The transverse-field Ising model on a closed ladder of 7 rungs with crossed diagonals, at Γ = 1

With Pauli matrices on 14 sites, H = C − Γ Σ Xᵢ and C = Σ J ZᵢZⱼ over 35 bonds:
J = 2 on 1–8, 2–3, 4–5, 4–10, 5–11, 6–7, 7–14, 8–9, 10–11, 12–13
J = 1 on 1–14, 2–8, 2–10, 3–9, 3–10, 3–11, 4–12, 5–12, 5–13, 6–12, 7–8, 7–13
J = −1 on 1–2, 1–7, 1–9, 2–9, 3–4, 4–11, 5–6, 6–13, 6–14, 8–14, 9–10, 11–12, 13–14
Bound the lowest energy E₀.

Bounds are rounded outwards (lower ones down, upper ones up), and the values g(b) are rounded down before they are summed. Errors come from the printed bounds.

C is least, −35, in 4 configurations, such as {1,2,5,7,9,10,12} down, which frustrates 2–10, 3–11, 5–6, 5–12, 11–12. So −35 − 14×1 = −49 ≤ E₀ ≤ −35. Give each site half of its bonds' energy, of size at most ½Σ|J|. Xᵢ anticommutes with that, so E₀ ≥ −8×√(1² + 3²) − 6×√(1² + 3.5²) ≥ −47.139. That ignores frustration. Sharing out only 0.4C, and bounding the rest by C's minimum, E₀ ≥ −0.6×35 − 8×√(1² + 1.2²) − 6×√(1² + 1.4²) ≥ −43.820.

No off-diagonal element is positive, so E₀ ≥ min Hψ/ψ over configurations, for any ψ > 0 (Barta). Take ψ = r^(C/2) with r = 0.716. If flipping site i raises C by 2bᵢ, then Hψ/ψ = Σ g(bᵢ) with g(b) = −b/2 − 0.716ᵇ, which is at least −3.597 at b = 7, −3.135 at 6, −2.689 at 5, −2.263 at 4, −1.868 at 3, −1.513 at 2, −1.216 at 1, −1 at 0, −0.897 at −1, −0.951 at −2, −1.225 at −3, −1.805 at −4, −2.815 at −5, −4.423 at −6, −6.866 at −7. The worst configuration at 9 of the 29 values of C:
C | configurations | down spins of the worst | Hψ/ψ
−35 | 4 | {1,2,5,7,9,10,12} | 3g(7) + 4g(6) + g(5) + 3g(4) + 2g(3) + g(2) ≥ −38.058
−31 | 6 | {1,2,5,7,9,10} | 2g(7) + 3g(6) + 4g(5) + 2g(4) + 2g(2) + g(−2) ≥ −35.858
−29 | 10 | {1,2,7,9,11,12} | 2g(7) + 5g(6) + g(5) + 3g(4) + g(1) + g(−1) + g(−3) ≥ −35.685
−15 | 278 | {1,2,7,8,9,11,12} | 2g(6) + 2g(5) + 4g(4) + g(2) + g(1) + g(0) + g(−1) + g(−3) + g(−7) ≥ −33.417
−13 | 444 | {1,5,7,9,12} | g(7) + 2g(6) + g(5) + 2g(4) + 2g(3) + 2g(2) + g(−1) + g(−2) + g(−6) + g(−7) ≥ −36.981
−7 | 878 | {1,7,9,12} | g(7) + 2g(6) + g(5) + 3g(4) + g(2) + g(−1) + g(−2) + g(−3) + g(−5) + g(−6) + g(−7) ≥ −38.035
−5 | 1208 | {1,4,7,12} | g(7) + 2g(6) + g(4) + 2g(2) + 3g(1) + g(−1) + g(−2) + g(−4) + g(−6) + g(−7) ≥ −33.746
5 | 1524 | {1,6,7,9,12} | g(5) + 2g(4) + g(3) + 3g(2) + g(−1) + g(−2) + 2g(−5) + 2g(−6) + g(−7) ≥ −36.812
23 | 4 | {2,3,4,5,10,11,12,13} | 6g(−2) + 4g(−3) + 2g(−4) + 2g(−7) ≥ −27.948
The other 20 values of C give at least −36.968, so Barta's bound is E₀ ≥ −38.058.

The eigenvector certifies −36.65236 ≤ E₀ ≤ −36.65235. It has mean X ≈ 0.24, and weight ≈ 0.79 on the 4 minima of C. Optimized Barta and Rayleigh bounds, with sizes counted after symmetry, and errors from that upper end relative to the 1.65235 that it gains below −35:
  log ψ ∝ C (1 parameter): −38.050 (85%) and −36.047 (37%)
  a weight per bond (19 parameters, 0.2 s): −37.076 (26%) and −36.349 (18%)
  + ZᵢZⱼ at distance 2 (34 parameters, 0.5 s): −36.840 (11%) and −36.582 (4.3%)
  + all ZᵢZⱼ (49 parameters, 0.4 s): −36.790 (8.3%) and −36.608 (2.7%)
  + any function of each bᵢ (79 parameters, 12 s): −36.678 (1.6%) and −36.6456 (0.41%)
Minimizing ⟨H⟩ subject only to ⟨O†O⟩ ≥ 0 needs no enumeration. It gives −38.203 (94%; 154 moments) with O spanned by 1 and single Paulis and −37.558 (55%; 578 moments, 0.1 s) with bond ZZ too.

The two simple lower bounds at other fields, each retuned, with wC shared out among the sites and the rest bounded by C's minimum:
Γ | w | anticommutation ≥ | r | Barta ≥ | E₀ ≤
0.25 | 0.1 | −37.21 | 0.57 | −35.32 | −35.10
3 | 1 | −61.60 | 0.8531 | −54.63 | −50.20
10 | 1 | −147.10 | 0.9505 | −143.99 | −141.77